11 repelling beads joined by 13 springs

Classical beads a to k move in three dimensions. Each of the springs ab, bc, bf, bj, cd, ch, ck, de, df, dj, fg, fi, gh has the energy r²/2, and each of the 55 pairs of beads adds 1/r, r being their distance. Springs can cross. Enclose the lowest energy E₀.

Bounds are rounded outwards (lower ones down, upper ones up), the best c down, and energies in other dimensions up. Gaps come from the printed bounds.

For any w > 0, 1/r ≥ m(w) − wr²/2 with m = (3/2)w^(1/3), and equality at w = 1/r³. Giving each pair a weight w leaves Σ m(w) plus a quadratic form in the positions, with the matrix Ω = L − L(w), where L is the springs' graph Laplacian and L(w) that of the weights. So Ω ⪰ 0 proves E₀ ≥ Σ m(w).

Equal weights. The degrees are 1, 4, 4, 4, 1, 4, 2, 2, 1, 2, 1, and det(λ − L) = λ(λ − 1)(λ² − 5λ + 3)(λ³ − 8λ² + 17λ − 8)(λ⁴ − 12λ³ + 44λ² − 57λ + 22). Its lowest nonzero root, 0.6571, must cover the eigenvalue 11w of L(w), so w = 0.05973 (rounded down) and E₀ ≥ 32.24.

Paths. There are 13, 22, 18, 2 pairs at graph distances D = 1, 2, 3, 4. Try w = c/D³. By Cauchy–Schwarz a pair's r² is at most D times the sum of r² along a shortest path, so it loads each spring there by c/D², shared equally among such paths. The loads, divided by c, are
bc bf cd df: 1 + (13/3)/4 + (14/3)/9 + (5/6)/16 = 2.6539
ch fg: 1 + 4/4 + 4/9 = 2.4444
ab ck de fi: 1 + 3/4 + 5/9 + 1/16 = 2.3681
bj dj: 1 + (7/3)/4 + (8/3)/9 + (1/3)/16 = 1.9005
gh: 1 + 2/4 + 2/9 = 1.7222
Loads up to 1 keep Ω ⪰ 0, so c ≈ 0.3768. The unrounded c gives m ≈ 1.0834, 0.5417, 0.3611, 0.2709 and E₀ ≥ 33.04. Testing Ω directly allows c = 0.4903, for 36.07.

Free weights. E is convex in the Gram matrix of the beads, so its minimum in 10 dimensions is easy to find, and its unrounded distances give the best w, here rounded down.
pairs | D | r | w | m
ab de | 1 | 1.388 | 0.374 | 1.08072
bc bf cd df | 1 | 1.502 | 0.294 | 0.99741
bj dj | 1 | 1.231 | 0.536 | 1.21846
ch fg | 1 | 1.405 | 0.36 | 1.06707
ck fi | 1 | 1.383 | 0.378 | 1.08456
gh | 1 | 1.182 | 0.604 | 1.26795
ac af ce ef | 2 | 2.663 | 0.0529 | 0.56309
aj ej | 2 | 2.142 | 0.101 | 0.69855
bd | 2 | 1.614 | 0.238 | 0.92957
bg bh dg dh | 2 | 2.385 | 0.0737 | 0.62890
bi bk di dk | 2 | 2.656 | 0.0533 | 0.56450
cf | 2 | 1.944 | 0.136 | 0.77138
cg fh | 2 | 2.067 | 0.113 | 0.72519
cj fj | 2 | 1.995 | 0.125 | 0.75000
gi hk | 2 | 2.141 | 0.101 | 0.69855
ad be | 3 | 2.950 | 0.0389 | 0.50825
ag ah eg eh | 3 | 3.448 | 0.0244 | 0.43507
ai ak ei ek | 3 | 3.467 | 0.024 | 0.43267
ci fk | 3 | 3.323 | 0.0272 | 0.45111
gj hj | 3 | 3.150 | 0.0319 | 0.47572
gk hi | 3 | 3.184 | 0.0309 | 0.47070
ij jk | 3 | 3.003 | 0.0369 | 0.49938
ae | 4 | 4.199 | 0.0135 | 0.35717
ik | 4 | 4.697 | 0.00964 | 0.31924
Ω has the diagonal 0.27, 1.971, 2.167, 1.971, 0.27, 2.167, 0.563, 0.563, 0.262, 0.338, 0.262, and exact elimination finds only the positive pivots 0.270, 0.520, 1.50, 1.68, 0.003, 1.18, 0.351, 0.04, 0.002, 0.002. So E₀ ≥ 37.588. Weights of 14 digits (<0.01 s) give 37.614312, and with the best of 150 descents in 3D,
37.614312 ≤ E₀ ≤ 37.614313.

Relative to the upper bound, the gap is 14% with equal weights, 12% with paths, 4.1% with the best c and under 0.0001% with free weights. The relaxed optimum spans 3 dimensions (numerically), with Σx² = 13.6, 10.7, 10.1 along its principal axes. The best energies found in 1D (51.1796) and in 2D (38.5533) obey the same bound.